Frustrating spins 2 on a square pyramid

All 5 sites have spin s = 2. H = Σ J Sᵢ·Sⱼ over 8 bonds:
J = 2 on 2–5, 4–5
J = 1 on 1–2, 1–4, 2–3, 3–4
J = x on 1–5, 3–5
As x rises from 0, bound the first point x* at which the ground state's total spin changes.

Bounds are rounded outwards (lower ones down, upper ones up), and the intercepts and slopes of the states' lines are rounded up. Percentages come from the printed bounds.

Write H = A + xB. For x ≤ 0, Lieb–Mattis applies to the sublattices {1,3,5} and {2,4}, of spins 3×2 = 6 and 2×2 = 4, so S = 2. Let E be the lowest energy with S = 2, and F that of the other 10 sectors. Certified diagonalization (<0.1 s) gives, at x = 0:
S | multiplets | energy ≥ | slope ⟨B⟩ ≤
0 | 16 | −30.001 | 4.001
1 | 45 | −33.749 | 5.907
2 | 65 | −37.559 | 7.854
3 | 70 | −33.877 | 7.637
4 | 64 | −28.927 | 7.360
5 | 51 | −22.663 | 7.044
The 5 sectors left out have energy ≥ −15.014.

Split B into solvable pieces, with S(…) summing spins:
  S₅·S(1,3) ≥ −2×(4 + 1) = −10
So B ≥ −10. By Weyl, F ≥ −33.877 − 10x while E's state at x = 0 gives E ≤ −37.558 + 7.854x, so x* ≥ 3.681/17.854 ≥ 0.206.

E and F are concave, so they lie above their chords and below their states' lines ⟨A⟩ + x⟨B⟩. The spin holds while one of E's lines is under F's chords, and has changed once one of F's lines is under E's chords. A coarse scan first finds the spin changed at x = 1.5, so start there.
x = 1.5: E ≥ −28.307 with line −26.743 − 1.041x, and F ≥ −28.76 (S = 1) with line −27.65 − 0.739x.
  −37.558 + 7.854x minus F's chord is −3.681 at 0 and 2.983 at 1.5, so x* ≥ 1.5×3.681/6.664 ≥ 0.82.
  −27.65 − 0.739x minus E's chord is 9.909 at 0 and −0.4515 at 1.5, so x* ≤ 1.5×9.909/10.3605 ≤ 1.44.
x = 1: E ≥ −30.001 with line −36.666 + 6.667x, and F ≥ −29.001 (S = 1) with line −30.249 + 1.251x.
  [0, 1] is safe: at worst, at 1, −29.999 < −29.001.
  −36.666 + 6.667x minus F's chord is −0.998 at 1 and 2.0945 at 1.5, so x* ≥ 1 + 0.5×0.998/3.0925 ≥ 1.16.
  −27.65 − 0.739x minus E's chord is 1.612 at 1 and −0.4515 at 1.5, so x* ≤ 1 + 0.5×1.612/2.0635 ≤ 1.40.
x = 1.3: E ≥ −28.451 with line −32.039 + 2.762x, and F ≥ −28.734 (S = 1) with line −29.245 + 0.394x.
  −36.666 + 6.667x minus F's chord is −0.998 at 1 and 0.7351 at 1.3, so x* ≥ 1 + 0.3×0.998/1.7331 ≥ 1.172.
  −29.245 + 0.394x minus E's chord is 1.15 at 1 and −0.2818 at 1.3, so x* ≤ 1 + 0.3×1.15/1.4318 ≤ 1.241.
x = 1.2: E ≥ −28.828 with line −34.458 + 4.693x, and F ≥ −28.793 (S = 1) with line −29.718 + 0.772x.
  [1, 1.2] is safe: at worst, at 1.2, −28.826 < −28.793.
  −34.458 + 4.693x minus F's chord is −0.0334 at 1.2 and 0.3769 at 1.3, so x* ≥ 1.2 + 0.1×0.0334/0.4103 ≥ 1.2081.
  −29.718 + 0.772x minus E's chord is 0.0364 at 1.2 and −0.2634 at 1.3, so x* ≤ 1.2 + 0.1×0.0364/0.2998 ≤ 1.2122.
x = 1.215: E ≥ −28.7593 with line −34.1564 + 4.4422x, and F ≥ −28.7817 (S = 1) with line −29.659 + 0.7222x.
  −34.1564 + 4.4422x minus F's chord is −0.03276 at 1.2 and 0.022573 at 1.215, so x* ≥ 1.2 + 0.015×0.03276/0.055333 ≥ 1.2088.
  −29.659 + 0.7222x minus E's chord is 0.03564 at 1.2 and −0.022227 at 1.215, so x* ≤ 1.2 + 0.015×0.03564/0.057867 ≤ 1.2093.

So 1.2088 ≤ x* ≤ 1.2093. The width is 0.041% of the lower end, and Weyl's bound reached 17% of that end. To first order in x, S = 1 would cross at (−33.749 + 37.559)/(7.854 − 5.907) ≈ 1.96. Classical spins start to cant near 1.00. Further diagonalization finds a ground state with S = 1 at x = 1.22 and 1.5; S = 1 or 2 (tied to rounding) at x = 2; S = 2 at x = 3, 5 and 10.